Where Temple's bound loses for ¹A₁, ³A₁ and ³E₁ in HeH₅⁵⁺ (pentagonal pyramid, R = 2 bohr)

Two electrons move in the continuum around fixed nuclei: He is the apex of a pentagonal pyramid with every edge R, and H(1), H(2), H(3), H(4) and H(5) go round its base, where R = 2. In atomic units Ĥ = h₁ + h₂ + 1/r₁₂, with h = −∇²/2 − 2/r_He − 1/r_H(1) − 1/r_H(2) − 1/r_H(3) − 1/r_H(4) − 1/r_H(5). Energies omit the nuclear repulsion, 5·1/2 + 5·2/2 + 5·1/3.236 ≈ 9.045. The point group is C5v, with He at (0, 0, 0.75) and H(1) at (1.70, 0, −0.30) and the others placed by symmetry. In each of the sectors ¹A₁ (totally symmetric), ³A₁ and ³E₁ (transforming like x), the levels are E₀ ≤ E₁ ≤ …, with each multiplet counted once. How is a trial function's residual spread over kinetic energy, and what does weighting it gain?

Bounds are rounded outwards (lower ones and ρ down, upper ones up), and gaps and percentages come from the printed numbers. Gaps, w and w·m are rounded up, and shares of ‖r‖² down.

Certified lower bounds on the levels of h include −4.557 (1a₁), −3.216 (2a₁), −3.141 (1e₁), −2.403 (3a₁), −2.079 (2e₁) and −1.993 (4a₁). Their sums bound the levels of Ĥ, as the repulsion is positive. Bazley's projection, 1/r₁₂ ≥ (Q r₁₂ Q)⁻¹ with Q spanned by the pairs of 37 orbitals, restores part of it:

sector | some low configurations without repulsion | Bazley's E₀ ≥ | Bazley's E₁ ≥
¹A₁ | (1a₁)² −9.114, 1a₁ 2a₁ −7.773, 1a₁ 3a₁ −6.960 | −8.132 | −7.048
³A₁ | 1a₁ 2a₁ −7.773, 1a₁ 3a₁ −6.960, 1a₁ 4a₁ −6.550 | −7.240 | −6.455
³E₁ | 1a₁ 1e₁ −7.698, 1a₁ 2e₁ −6.636, 2a₁ 1e₁ −6.357 | −7.174 | −6.159

For a normalized ψ of K symmetrized correlated Gaussians, λ = ⟨Ĥ⟩ is an upper bound and r = (Ĥ − λ)ψ is the residual. If λ < ρ ≤ E₁, then (Ĥ − E₀)(Ĥ − ρ) ≥ 0, which gives Temple's E₀ ≥ λ − ‖r‖²/(ρ − λ). Even with half its kinetic energy, h is certified to stay above −7.6. So with T the electrons' kinetic energy and any s > 0, Ĥ + c ≥ (T + s)/2 for c = 15.2 + s/2. Dividing the product by Ĥ + c discounts the residual's short wavelengths, and gives the weighted bound E₀ ≥ λ − μ(ρ + c)/(ρ − λ) for a certified μ ≥ 2⟨r|(T + s)⁻¹|r⟩. Both norms are rounded up far enough to cover the rounding of λ.

Both norms come from m(t) = ⟨r|exp(−tT)|r⟩, in which kinetic energies above about 1/t are damped: ‖r‖² = m(0), and μ must be at least 2∫exp(−st)m(t)dt over t > 0. That integrand is convex, so trapezoids overestimate it, and any μ ≥ Σ w·m will do. The weight w is exp(−st) times the lengths of the intervals beside t, with 2/s for the unbounded one. Each sector's first table has m for several bases, and that sum for the largest, all rounded up. Its second compares some smaller bases' gaps with their error, estimated by the height δ of their λ above the best one.

¹A₁ has ρ = −7.048, s = 5 and c = 17.7:

t | m, K = 8 | m, K = 32 | m, K = 128 | w | w·m
0 | 2.40 | 0.542 | 0.0949 | 5.00×10⁻⁶ | 4.75×10⁻⁷
5×10⁻⁶ | not computed | not computed | 0.00640 | 2.00×10⁻⁵ | 1.28×10⁻⁷
2×10⁻⁵ | not computed | not computed | 0.00231 | 9.50×10⁻⁵ | 2.20×10⁻⁷
0.0001 | not computed | 0.0730 | 0.000642 | 0.000480 | 3.09×10⁻⁷
0.0005 | 0.775 | 0.0280 | 0.000188 | 0.00190 | 3.58×10⁻⁷
0.002 | 0.362 | 0.00916 | 6.36×10⁻⁵ | 0.00941 | 5.99×10⁻⁷
0.01 | 0.153 | 0.00230 | 1.80×10⁻⁵ | 0.0457 | 8.23×10⁻⁷
0.05 | 0.0310 | 0.000569 | 3.97×10⁻⁶ | 0.148 | 5.88×10⁻⁷
0.2 | 0.00585 | 9.83×10⁻⁵ | 5.71×10⁻⁷ | 0.203 | 1.16×10⁻⁷

The sum is at most 3.62×10⁻⁶. With μ = 3.62×10⁻⁶ and λ = −8.0749260 the gap is 3.62×10⁻⁶·10.652/1.0269260 ≤ 0.0000376, against Temple's 0.0949/1.0269260 ≤ 0.0925. So E₀ ∈ [−8.0749636, −8.0749260].

K | λ | δ | ‖r‖² | μ | Temple gap/δ | weighted gap/δ
1 | −7.715 | 0.360 | 6.71 | 0.474 | 28 | 21
2 | −7.964 | 0.111 | 6.14 | 0.172 | 60 | 18
4 | −8.032 | 0.0429 | 4.64 | 0.0762 | 110 | 19
16 | −8.0733 | 0.00163 | 1.43 | 0.00346 | 856 | 22
32 | −8.07474 | 0.000186 | 0.542 | 0.000439 | 2838 | 24

³A₁ has ρ = −6.455, s = 5 and c = 17.7:

t | m, K = 8 | m, K = 32 | m, K = 128 | w | w·m
0 | 2.48 | 0.630 | 0.0957 | 5.00×10⁻⁶ | 4.79×10⁻⁷
5×10⁻⁶ | not computed | not computed | 0.0132 | 2.00×10⁻⁵ | 2.64×10⁻⁷
2×10⁻⁵ | not computed | not computed | 0.00584 | 9.50×10⁻⁵ | 5.55×10⁻⁷
0.0001 | not computed | 0.0872 | 0.00172 | 0.000480 | 8.26×10⁻⁷
0.0005 | 0.871 | 0.0279 | 0.000503 | 0.00190 | 9.56×10⁻⁷
0.002 | 0.338 | 0.0110 | 0.000178 | 0.00941 | 1.68×10⁻⁶
0.01 | 0.118 | 0.00328 | 5.64×10⁻⁵ | 0.0457 | 2.58×10⁻⁶
0.05 | 0.0332 | 0.000882 | 1.40×10⁻⁵ | 0.148 | 2.08×10⁻⁶
0.2 | 0.00596 | 0.000178 | 2.33×10⁻⁶ | 0.203 | 4.73×10⁻⁷

The sum is at most 9.90×10⁻⁶. With μ = 9.90×10⁻⁶ and λ = −7.229732 the gap is 9.90×10⁻⁶·11.245/0.774732 ≤ 0.000144, against Temple's 0.0957/0.774732 ≤ 0.124. So E₀ ∈ [−7.229876, −7.229732].

K | λ | δ | ‖r‖² | μ | Temple gap/δ | weighted gap/δ
1 | −6.879 | 0.351 | 6.16 | 0.448 | 41 | 34
2 | −7.120 | 0.110 | 5.68 | 0.159 | 78 | 24
4 | −7.194 | 0.0357 | 3.91 | 0.0475 | 148 | 20
8 | −7.219 | 0.0107 | 2.48 | 0.0177 | 303 | 24
16 | −7.2275 | 0.00223 | 1.48 | 0.00426 | 859 | 28

³E₁ has ρ = −6.159, s = 5 and c = 17.7:

t | m, K = 8 | m, K = 32 | m, K = 128 | w | w·m
0 | 2.24 | 0.524 | 0.0804 | 2.00×10⁻⁵ | 1.61×10⁻⁶
2×10⁻⁵ | not computed | not computed | 0.00628 | 0.000100 | 6.28×10⁻⁷
0.0001 | not computed | 0.0888 | 0.00228 | 0.000480 | 1.10×10⁻⁶
0.0005 | 0.948 | 0.0325 | 0.000743 | 0.00190 | 1.42×10⁻⁶
0.002 | 0.382 | 0.0147 | 0.000302 | 0.00941 | 2.85×10⁻⁶
0.01 | 0.107 | 0.00494 | 0.000105 | 0.0457 | 4.80×10⁻⁶
0.05 | 0.0386 | 0.00135 | 2.74×10⁻⁵ | 0.148 | 4.06×10⁻⁶
0.2 | 0.00954 | 0.000220 | 4.13×10⁻⁶ | 0.203 | 8.39×10⁻⁷

The sum is at most 1.74×10⁻⁵. With μ = 1.74×10⁻⁵ and λ = −7.163993 the gap is 1.74×10⁻⁵·11.541/1.004993 ≤ 0.000200, against Temple's 0.0804/1.004993 ≤ 0.0801. So E₀ ∈ [−7.164193, −7.163993].

K | λ | δ | ‖r‖² | μ | Temple gap/δ | weighted gap/δ
1 | −6.808 | 0.356 | 4.21 | 0.377 | 18 | 19
2 | −7.046 | 0.118 | 4.60 | 0.166 | 44 | 18
4 | −7.127 | 0.0370 | 3.30 | 0.0536 | 92 | 17
8 | −7.151 | 0.0130 | 2.24 | 0.0191 | 174 | 17
16 | −7.1612 | 0.00279 | 1.10 | 0.00500 | 393 | 21

At most 2.72 m(t) of ‖r‖² can lie at kinetic energies T < 1/t, so the rest lies higher. That share is shown for the largest basis, using a lower bound on its ‖r‖². The table also gives the factors by which the error and the two norms fall as K grows, and the enclosure's width relative to the ionization energy (the ion's ground energy, from a separate trial function, less this level's upper bound: −4.555 + 8.074 = 3.519 for ¹A₁, −4.555 + 7.229 = 2.674 for ³A₁, −4.555 + 7.163 = 2.608 for ³E₁).

sector | share of ‖r‖² | K | δ falls by | μ by | ‖r‖² by | width | seconds for the largest basis
¹A₁ | 1 − 2.72·0.00640/0.0947 ≥ 81% at T > 200000 | 4 → 32 | 231 | 174 | 8.6 | 0.0011% | 73
³A₁ | 1 − 2.72·0.00584/0.0956 ≥ 83% at T > 50000 | 4 → 16 | 16 | 11 | 2.6 | 0.0054% | 80
³E₁ | 1 − 2.72·0.00628/0.0803 ≥ 78% at T > 50000 | 4 → 16 | 13 | 11 | 3.0 | 0.0077% | 73